Rabi-coupled bosons on the plane of coupled ladders at filling 1

Each site of the infinite plane of coupled ladders (a square lattice whose horizontal bonds are, column by column, rungs and links) holds any number of bosons a and b, with n = n_a + n_b. A site has 2 leg bonds, 1 rung bond and 1 link bond.
H = −Σ_leg K_ij − ½ Σ_rung K_ij − ¼ Σ_link K_ij + Σ u_i, with K_ij = a_i†a_j + b_i†b_j + h.c. and u = 5n_a(n_a − 1) + 5n_b(n_b − 1) − (a†b + b†a).
Bound e, the lowest energy per site at mean density ⟨n⟩ = 1.

Bounds and percentage ranges are rounded outwards (lower ends down, upper ends up). Gaps and other percentages come from the printed numbers.

Anderson's bound writes H as a sum of overlapping cluster Hamiltonians h, each at least its lowest level. A chemical potential handles the density: replacing u by v = u + n shifts e by 1. Each h conserves N = Σ n, so small N can be diagonalized (levels at or near the minimum are rounded down, to certified floors). For the tail of large N, h is bounded by a sum of one-site floors, since ±K_ij ≤ n_i + n_j, and minimizing over the composition, with a†b + b†a ≤ n, gives u ≥ (5/2)n² − 6n.
A leg bond has h = −K₁₂ + (4/11)(v₁ + v₂). On |b, b⟩, |a, b⟩, |a, a⟩, |b², 0⟩, |ab, 0⟩, |a², 0⟩ (symmetrized) it is [8/11, −(4/11)√2, 0, −2, 0, 0; −(4/11)√2, 8/11, −(4/11)√2, 0, −2, 0; 0, −(4/11)√2, 8/11, 0, 0, −2; −2, 0, 0, 48/11, −(4/11)√2, 0; 0, −2, 0, −(4/11)√2, 8/11, −(4/11)√2; 0, 0, −2, 0, −(4/11)√2, 48/11]. For N = 0…5 the lowest levels are 0, −1, −1.6033, −1.534, −0.824, 1.081. For whole n the floor is (10/11)n² − (31/11)n ≥ 2n − 69/11 on each end, so h ≥ 2N − 138/11, which is at least −0.5455 from N = 6 on.
A rung bond has 1/2 times the h of a leg bond.
A link bond has 1/4 times the h of a leg bond.
So e ≥ −1 − 1.6033 + 1/2 × (−0.8017) + 1/2 × (−0.4009) ≥ −3.205.

Trial states bound e from above. The best Gutzwiller product of one-site states that was found has probabilities P(0), P(1), … ≈ 0.250, 0.518, 0.215, 0.017, <0.001, … with |⟨a⟩| = 0.64 and |⟨b⟩| = 0.64. From its unrounded amplitudes, on-site energy −0.3532 and hopping −2.2335 give e ≤ −2.586. Products of clusters of 2 sites, holding 1/2 of the leg bonds, give −2.620. Those of 3 sites, holding 2/3 of the leg bonds, give −2.633.

In the table, a cluster's bonds first have equal weights within a class, each with its share of its ends. Then each u, n and bond gets its own weight. The chemical potential is optimized for every entry. Sectors up to the listed N (lower for a row's smaller clusters) are certified one by one, on symmetric states, which hold the lowest level by Perron–Frobenius. Gaps from the reweighted bounds to −2.633 are relative to T = 2.26, the size of the hopping energy in the cluster product.
clusters | sites | N ≤ | states in the largest sector | e ≥ (equal) | e ≥ (reweighted) | gap | seconds
bonds | 2, 2, 2 | 18 | 670 | −3.205 | −3.205 | 25% | 1
pairs of adjacent bonds of one class + rung bonds + link bonds | 3, 2, 2 | 10 | 1547 | −3.027 | −3.021 | 17% | 0.4
4-rings | 4, 4 | 12 | 12660 | −2.910 | −2.905 | 12% | 2

Once averaged over the lattice's symmetries, a state has the same ⟨n⟩, ⟨u⟩ and ⟨K⟩ throughout each class, and reweighting exploits that. The optimum of the equally weighted 4-rings has these uncertified averages:
part | averages | its best share of the class's u or K
α: 4 sites of degree 2 | ⟨n⟩ = 1.00, ⟨u⟩ = −0.457 | 0.67
2 leg bonds α–α | ⟨K⟩ = 1.82 | 0.67
2 rung bonds α–α | ⟨K⟩ = 1.65 | 1.00
β: 4 sites of degree 2 | ⟨n⟩ = 1.00, ⟨u⟩ = −0.481 | 0.33
2 leg bonds β–β | ⟨K⟩ = 1.87 | 0.33
2 link bonds β–β | ⟨K⟩ = 1.46 | 1.00
After reweighting, ⟨u⟩ = −0.466 on sites, ⟨K⟩ = 1.84 on leg bonds, ⟨K⟩ = 1.58 on rung bonds and ⟨K⟩ = 1.58 on link bonds. Leaving the weights of n, of u or of the bonds unoptimized gives −2.905, −2.909 or −2.910. With all weights free, also making equivalent sites agree on every P(n) up to n = 4 adds nothing visible. Thus −2.905 ≤ e ≤ −2.633, and the Gutzwiller bound is too high by 2.0% to 15% of T.

With the hopping scaled by s, using reweighted pairs of adjacent bonds of one class + rung bonds + link bonds:
s | e ≥ | Gutzwiller e ≤
1/4 | −1.269 | −1.117
1/2 | −1.802 | −1.543
3/4 | −2.398 | −2.044
5/4 | −3.657 | −3.157
3/2 | −4.301 | −3.749
2 | −5.605 | −4.975
As e is concave in s, the true hopping energy at s = 1 is at least (−5.605 + 2.633)/1 = −2.972 and at most (−2.633 + 1.269)/0.75 < −1.818.